Consistent marginals for the spin-(1, ½) XXZ bond-alternating chain with a staggered field along z

Each cell n ∈ ℤ has spins aₙ and bₙ of lengths 1 and ½ (ħ = 1), and

H = Σₙ [aˣₙbˣₙ + aʸₙbʸₙ + 0.5 (aᶻₙbᶻₙ + bˣₙaˣₙ₊₁ + bʸₙaʸₙ₊₁) + 0.25 bᶻₙaᶻₙ₊₁ + 0.1 aᶻₙ − 0.1 bᶻₙ].

Bound the ground-state energy per cell, e, by requiring a cluster's density matrix to look translation invariant.

Gaps and percentages come from the printed, rounded numbers, unless stated otherwise.

On the consecutive sites a₁, b₁, a₂, sharing each term equally among its copies gives

K = aˣ₁bˣ₁ + aʸ₁bʸ₁ + (1/2) (aᶻ₁bᶻ₁ + bˣ₁aˣ₂ + bʸ₁aʸ₂) + (1/4) bᶻ₁aᶻ₂ + (1/20) (aᶻ₁ + aᶻ₂) − (1/10) bᶻ₁,

whose translates add up to H. The lowest sectors of K begin at −1.048 for total Sᶻ = −3/2 (3 states), −1.0834 for −½ (5) and −1.020 for ½ (5). So e ≥ −1.0834 (bounds are verified and rounded outwards). Averaged over translations, the true state has the same reduced density matrix (marginal) on a₁ and a₂, and minimizing ⟨K⟩ under that condition raises the bound to −1.0705. To see what matters, each row below requires one more operator to have the same mean on all its copies in the cluster. Each was picked for its gain and simplicity, from up to 13 tried at that step.

operator | copies' means in the previous optimal density matrix | e ≥ | part of the full gain so far
aᶻₙ | −0.23, −0.35 | −1.0824 | 8%
(aᶻₙ)² | 0.50, 0.36 | −1.0705 | 100%

The multipliers of these conditions add terms that cancel between translates. Rounded, they give the certificate

K′ = aˣ₁bˣ₁ + aʸ₁bʸ₁ + 0.5 aᶻ₁bᶻ₁ + 0.5 (bˣ₁aˣ₂ + bʸ₁aʸ₂) + 0.25 bᶻ₁aᶻ₂ + 0.108 aᶻ₁ − 0.008 aᶻ₂ − 0.1 bᶻ₁ + 0.103 (aᶻ₁)² − 0.103 (aᶻ₂)².

On |1, ½, −1⟩, |1, −½, 0⟩, |0, ½, 0⟩, |0, −½, 1⟩, |−1, ½, 1⟩ the matrix is [[0.191, 0.25√2, 0, 0, 0], [0.25√2, 0.011, 0.5√2, 0, 0], [0, 0.5√2, −0.05, 0.25√2, 0], [0, 0, 0.25√2, −0.186, 0.5√2], [0, 0, 0, 0.5√2, −0.291]]. The lowest sectors of K′ begin at −1.057 for total Sᶻ = −3/2, −1.070373 for −½ and −1.071004 for ½. So e ≥ −1.0711. The last row's −1.0705 uses the multipliers before rounding, in a separate certificate.

On a₁…b₂, equal shares give −1.0901, and equal marginals on a₁b₁ and a₂b₂ give −1.0549.

operator | copies' means in the previous optimal density matrix | e ≥ | part of the full gain so far | lost if only this row is dropped (from unrounded values)
aˣₙbˣₙ + aʸₙbʸₙ | −0.49, −0.67 | −1.0734 | 47% | 25%
aᶻₙbᶻₙ | −0.17, −0.27 | −1.0591 | 88% | 0.3%
bᶻₙ | 0.082, 0.136 | −1.0568 | 95% | 11%
(aᶻₙ)² | 0.504, 0.532 | −1.0551 | 99% | 5%

Rounded, the multipliers of these conditions give

K″ = aˣ₁bˣ₁ + aʸ₁bʸ₁ + 0.19 aᶻ₁bᶻ₁ + 0.31 aᶻ₂bᶻ₂ + 0.5 (bˣ₁aˣ₂ + bʸ₁aʸ₂) + 0.25 bᶻ₁aᶻ₂ + 0.05 aᶻ₁ + 0.05 aᶻ₂ − 0.165 bᶻ₁ + 0.065 bᶻ₂ − 0.11 (aᶻ₁)² + 0.11 (aᶻ₂)².

The lowest sectors of K″ begin at −1.0550 for total Sᶻ = −1, −1.0557 for 0 and −0.925 for 1. So e ≥ −1.0557. The last row's −1.0551 uses the multipliers before rounding, and the full −1.0549 uses all the conditions, in separate certificates.

Matrix-product states of bond dimension χ give e ≤ −1.025 (χ = 2), −1.0304 (χ = 4), −1.0316 (χ = 8) and −1.0318 (χ = 16 to 32). The best product state found has −0.7655, so the correlation energy is about 0.2663. The table's three lower bounds impose no condition, equal means for the terms of H, and equal marginals. The gap from the third to −1.0318 is given relative to the correlation energy.

best cluster tried of each length | states | no condition | terms of H | marginals | gap | time
a₁b₁a₂ | 18 | −1.0834 | −1.0824 | −1.0705 | 15% | 0.02 s
a₁…b₂ | 36 | −1.0901 | −1.0568 | −1.0549 | 8.7% | 0.04 s
a₁…a₃ | 108 | −1.061 | −1.051 | −1.046 | 5.3% | 0.07 s
a₁…b₃ | 216 | −1.068 | −1.047 | −1.045 | 5.0% | 0.1 s
a₁…a₄ | 648 | −1.052 | −1.0419 | −1.0396 | 2.9% | 0.9 s

Hence −1.0396 ≤ e ≤ −1.0318. The lower bound comes from the marginals on a₁…a₄, by a separate certificate that is not printed. On a₁…a₄, operators outside H close 23% of the gap left at −1.0419.

uncertified mean | optimum on 3 spins | on 7 | trial state
aˣₙbˣₙ + aʸₙbʸₙ | −0.662 | −0.640 | −0.633
aᶻₙbᶻₙ | −0.198 | −0.244 | −0.257
bˣₙaˣₙ₊₁ + bʸₙaʸₙ₊₁ | −0.511 | −0.403 | −0.375
bᶻₙaᶻₙ₊₁ | −0.090 | −0.108 | −0.118
aᶻₙ | −0.231 | −0.367 | −0.411
bᶻₙ | 0.080 | 0.117 | 0.129
(aᶻₙ)² | 0.452 | 0.566 | 0.595

The optimum has entropy 0.52 bits on a₁b₁a₂ but 1.36 on a₁, a drop that no translation-invariant state can have. On a₁…a₄ the drop is 0.70 bits.

With coefficient g on O = −aᶻₙ + bᶻₙ, equal marginals within a₁…b₃ and freshly optimized trial states with χ ≤ 16 give:

g | e ≥ | e ≤ | product state | gap | ⟨O⟩ at the optimum | in the trial state
−0.05 | −1.029 | −1.011 | −0.754 | 7.0% | 0.297 | 0.262
−0.1 | −1.045 | −1.0318 | −0.7655 | 5.0% | 0.361 | 0.540
−0.15 | −1.0732 | −1.0676 | −0.7849 | 2.0% | 0.910 | 0.930
−0.2 | −1.1201 | −1.1155 | −0.8118 | 1.5% | 0.967 | 0.984
−0.3 | −1.2217 | −1.2185 | −0.8879 | 0.97% | 1.062 | 1.074